Grand potential of free fermions on the bow-tie lattice with two types of bond at T = 1/2

The infinite bow-tie lattice has sites A and B in each cell (r₁,r₂). With a bare letter meaning cell 0, the bonds of type 1 are the translates of A–A(1,0), A–B and A–B(−1,0); those of type 2 are the translates of A–B(0,−1) and A–B(−1,−1). Spinless fermions hop with the one-particle matrix h, whose elements are −1 on type 1 and −2 on type 2, at zero chemical potential. With Boltzmann's constant 1, bound W = −T ln 2 − Ω, where Ω is the grand potential per site.

Bounds are rounded outwards (lower ones down, upper ones up), and the gaps between them come from the printed numbers.

Over h's eigenvalues ε, Ω = ⟨ε⟩/2 − T⟨ln 2cosh(ε/2T)⟩. So W is the mean of g(x) = (1/2) ln cosh(√x) over the spectrum of x = h². As a sum of T ln(1 + x/ν²) over Matsubara frequencies ν, g has derivatives of alternating sign. The absolute entries of h map the site weights (5, 4) to (34, 30), at most 15/2 times as much, so x ≤ 225/4.

Summing the squares in a row of hᵏ gives the diagonal of h²ᵏ.
At A, h²: 2×2² + 4×1² = 12; h⁴: 12² + 2×5² + 2×4² + 8×2² + 6×1² = 264; h⁶: 2×40² + 2×29² + 2×23² + 20² + 2×14² + 2×12² + 4×10² + 6×8² + 2×6² + 6×4² + 4×2² + 4×1² = 7992.
At B, h²: 2×2² + 2×1² = 10; h⁴: 10² + 2×5² + 2×4² + 8×2² + 4×1² = 218; h⁶: 2×40² + 2×29² + 2×14² + 2×12² + 5×10² + 2×6² + 2×5² + 8×4² + 8×2² + 2×1² = 6346.

For k = 0, 1, …, the moments mₖ = ⟨xᵏ⟩ begin 1, 11, 241, 7169, 251745, 9738001, 399692929, 17041693281. The means of (225/4 − x)xᵏ begin 181/4, 1511/4, 25549/4, 606045/4, 17690621/4, 592278509/4.

A Gauss, Radau or Lobatto rule replaces the spectrum by a few weighted nodes with the same moments up to order K, fixing none, one or both ends of x's range as nodes. The others are the roots of a polynomial that is orthogonal under the weight which vanishes at those ends. The rule integrates a Hermite interpolant of g, whose remainder has one sign, so rules with a node at 0 give lower bounds and the others upper bounds.
K = 1: Lobatto gives (181/225) g(0) + (44/225) g(225/4), so W ≥ 0.665.
   Gauss gives g(11), so W ≤ 1.313.
K = 2: Radau gives (120/241) g(0) + (121/241) g(241/11), so W ≥ 1.001.
   Radau gives 0.9446 g(1511/181) + 0.05536 g(225/4) ≈ 1.0387 + 0.1884, so W ≤ 1.228.
K = 3: Lobatto gives 0.4073 g(0) + 0.56787 g(16.909) + 0.02486 g(225/4) ≈ 0 + 0.9708 + 0.0846, so W ≥ 1.055.
   Gauss, from the roots of 20x² − 753x + 3463, gives 0.7906 g(5.363) + 0.20937 g(32.287) ≈ 0.6453 + 0.5223, so W ≤ 1.168.
K = 4: Radau, from the roots of 10389x² − 520733x + 4637992, gives 0.3048 g(0) + 0.5859 g(11.58) + 0.1093 g(38.54) ≈ 0 + 0.794 + 0.301, so W ≥ 1.095.
   Radau, from the roots of 167232x² − 5077829x + 18784471, gives 0.7095 g(4.312) + 0.2782 g(26.05) + 0.01232 g(225/4) ≈ 0.496 + 0.614 + 0.042, so W ≤ 1.152.
K = 5: Lobatto, from the roots of x² − 42.766x + 322.03, gives 0.2652 g(0) + 0.5767 g(9.755) + 0.15147 g(33.011) + 0.006659 g(225/4) ≈ 0 + 0.7013 + 0.3826 + 0.0227, so W ≥ 1.106.
   Gauss, from the roots of 706839x³ − 45033423x² + 677153648x − 1662963976, gives 0.5803 g(3.042) + 0.3542 g(18.22) + 0.06550 g(42.45) ≈ 0.314 + 0.633 + 0.191, so W ≤ 1.138.

Gaps are relative to the last row's midpoint, W ≈ 1.12, and some odd K are skipped.
K | W ≥ | W ≤ | gap/W
6 | 1.117 | 1.134 | 1.5%
7 | 1.1200 | 1.1296 | 0.86%
8 | 1.1225 | 1.1281 | 0.50%
10 | 1.1240 | 1.1260 | 0.18%
12 | 1.12451 | 1.12518 | 0.060%
14 | 1.12467 | 1.12491 | 0.021%
16 | 1.124735 | 1.124820 | 0.0076%
18 | 1.124757 | 1.124789 | 0.0029%
20 | 1.124765 | 1.124778 | 0.0012%
These rules and 20 exact moments took 0.2 s. The high-temperature series begins 11/4 − 241/24 + 7169/90 − 285311/336 ≈ −776.8, with growing terms. Over a range of T, K = 8 gives:
T | W ≥ | W ≤
2 | 0.578681 | 0.578683
1 | 0.87907 | 0.87929
1/2 | 1.1225 | 1.1281
1/4 | 1.265 | 1.288
1/8 | 1.338 | 1.374

The derivatives of ½√x tanh(√x/2T) and of √x alternate too. At K = 20, the first gives the energy −1.40868 ≤ ⟨H − μN⟩ ≤ −1.40857 per site, hence for the entropy s = (⟨H − μN⟩ − Ω)/T, 0.12531 ≤ s ≤ 0.12557. The second gives −1.443 ≤ Ω ≤ −1.431 at T = 0.